Weighted cluster bounds for the extended Hubbard model on the chain at n = 1

Spin-½ electrons move on an infinite one-dimensional lattice. The bonds are j–(j+1). Each site has two bonds.

  H = Σ_bonds [−t T_ij + V q_i q_j] + Σ_sites (U/2) q_i²,

with T_ij = Σ_σ (c†_iσ c_jσ + h.c.) and q_i = n_i − 1. Here t = 1, V = 1 and U = 3. There is n = 1 electron per site, and e is the ground-state energy per site. How well do clusters of 2 to 8 sites bound e from below?

Bounds are rounded outwards (lower ones down, upper ones up), and levels are rounded down unless marked “about”. Unless stated otherwise, gaps and percentages come from the printed numbers.

Single bonds. Sharing each site's terms equally among its bonds writes H as a sum of two-site operators h.
  1 per cell: h = −T_12 + q_1 q_2 + 0.75(q_1² + q_2²). Its covalent and even ionic singlets form [[0, −2], [−2, 0.5]]. With N = 0 to 4 electrons the lowest levels are 2.5, −0.25, 0.25 − 0.25√65 ≥ −1.7656, −0.25 and 2.5.
The minima add, so e ≥ −1.7656.

Upper bounds come from trial states. Uncorrelated sites, filled at random so as to minimize just the on-site terms, have energy 0. A Hartree–Fock state in a doubled cell (local spins up to 0.22, hardly any net spin) gives e ≤ −0.7529. Matrix-product states of bond dimension 16, 40 and 100 give e ≤ −0.8186, −0.8218 and −0.8222. A gap is the distance from a lower bound to −0.8222, relative to the energy 0.8222 gained over the uncorrelated sites.

Anderson's clusters. Averaging a ground state over the lattice's symmetries keeps its energy and gives equivalent terms equal means. So if a cluster operator h has the same total coefficient, for each type of term, as one cell of H, then e = ⟨h⟩, which is at least the lowest level λ of h over all sectors of particle number and Sᶻ. Particle–hole symmetry makes a chemical potential unnecessary. A cluster's means refer to the lowest state of h, or to a mixture if there are several. The table gives the lower bound on e when each total is shared equally, and when the shares are optimized.
row | sites | bonds | largest sector | equal weights | optimized | gap | seconds
(a) | 0 1 2 | 2 | 9 | −1.1008 | −1.0034 | 22% | <0.1
(b) | 0 1 2 3 | 3 | 36 | −1.1133 | −0.9859 | 20% | <0.1
(c) | 0 1 2 3 4 | 4 | 100 | −0.9866 | −0.8941 | 8.7% | 0.1
(d) | 0 1 2 3 4 5 | 5 | 400 | −0.9933 | −0.8877 | 8.0% | 0.3
(e) | 0 1 2 3 4 5 6 | 6 | 1225 | −0.9394 | −0.8592 | 4.5% | 1
(f) | 0 1 2 3 4 5 6 7 | 7 | 4900 | −0.9434 | −0.8565 | 4.2% | 9
With equal weights (b), (d) and (f) each lose to some smaller cluster. Optimized, (c) with 5 sites beats every equal-weight row.

Number the sites as listed, from 1. Row (a) has bonds 12 23. Its optimized weights round to
  h = −(T_12 + T_23)/2 + 0.15(q_1² + q_3²)/2 + 1.35 q_2² + (q_1 q_2 + q_2 q_3)/2.
With 0, 1, 2, … electrons the lowest levels are about 2.50, −0.10, −1.003, −1.003, −1.003, −0.10, 2.50. The proved minimum gives e ≥ −1.0035. A separate certificate, not shown, has less rounded coefficients, and its own minimum over all particle numbers gives −1.0034.

Row (c) has bonds 12 23 34 45. Its optimized weights round to
  h = −0.32(T_12 + T_45)/2 − 0.68(T_23 + T_34)/2 + 0.92(q_2² + q_4²)/2 + 0.58 q_3² + 0.29(q_1 q_2 + q_4 q_5)/2 + 0.71(q_2 q_3 + q_3 q_4)/2.
The levels are about 2.50, 0.86, −0.22, −0.71, −0.895, −0.894, −0.895, −0.71, −0.22, 0.86, 2.50. The proved minimum gives e ≥ −0.8955. A separate certificate with less rounded coefficients gives −0.8941.

Row (d) has bonds 12 23 34 45 56. Its optimized weights round to
  h = −0.16(T_12 + T_56)/2 − 0.5(T_23 + T_45)/2 − 0.34 T_34 + 0.04(q_1² + q_6²)/2 + 0.51(q_2² + q_5²)/2 + 0.95(q_3² + q_4²)/2 + 0.18(q_1 q_2 + q_5 q_6)/2 + 0.5(q_2 q_3 + q_4 q_5)/2 + 0.32 q_3 q_4.
The levels are about 2.50, 1.04, 0.04, −0.46, −0.80, −0.852, −0.888, −0.852, −0.80, −0.46, 0.04, 1.04, 2.50. The proved minimum gives e ≥ −0.8877.

Row (e) has bonds 12 23 34 45 56 67. In its certificate, h is the sum over rows of the coefficient times the average of the operators.
operators | equal share | mean at equal shares (uncertified) | optimized coefficient, rounded
T_ij, total −1:
  T_12, T_67 | 1/3 | 1.56 | −0.13
  T_23, T_56 | 1/3 | 0.99 | −0.35
  T_34, T_45 | 1/3 | 1.24 | −0.52
q_i², total 1.5:
  q_1², q_7² | 2/7 | 0.29 | −0.01
  q_2², q_6² | 2/7 | 0.38 | 0.4
  q_3², q_5² | 2/7 | 0.34 | 0.69
  q_4² | 1/7 | 0.38 | 0.42
q_i q_j, total 1:
  q_1 q_2, q_6 q_7 | 1/3 | −0.24 | 0.11
  q_2 q_3, q_5 q_6 | 1/3 | −0.14 | 0.39
  q_3 q_4, q_4 q_5 | 1/3 | −0.18 | 0.5
The levels are about 2.50, 1.26, 0.34, −0.23, −0.62, −0.80, −0.861, −0.859, −0.861, −0.80, −0.62, −0.23, 0.34, 1.26, 2.50. The proved minimum gives e ≥ −0.8612. A separate certificate with less rounded coefficients gives −0.8592. Equal weights let ⟨T_12⟩ exceed ⟨T_23⟩ by 0.57, and the optimum brings both to about 1.22.

Reweighting (e) gains 0.0802, or 68% of its gap at equal weights. By the unrounded bounds of separate runs, reweighting only T_ij gives 26% of that gain, only q_i² gives 25% and only q_i q_j gives 11%. Reweighting all but T_ij gives 73%, all but q_i² gives 31% and all but q_i q_j gives 96%.

The gap 0.0370 of (e) splits among the terms of H by the difference of their uncertified means:
term | coefficient per site | mean in the bound | in the best trial state | part of the gap
T_ij | −1 | 1.22175 | 1.17132 | 0.050
q_i² | 1.5 | 0.35826 | 0.34014 | −0.027
q_i q_j | 1 | −0.17478 | −0.16120 | 0.014

Result: −0.8565 ≤ e ≤ −0.8222, a gap of 4.2%. The lower bound comes from row (f), by a separate certificate that is not shown. The best mean-field energy found, −0.7529, is too high by 0.0693 to 0.1036.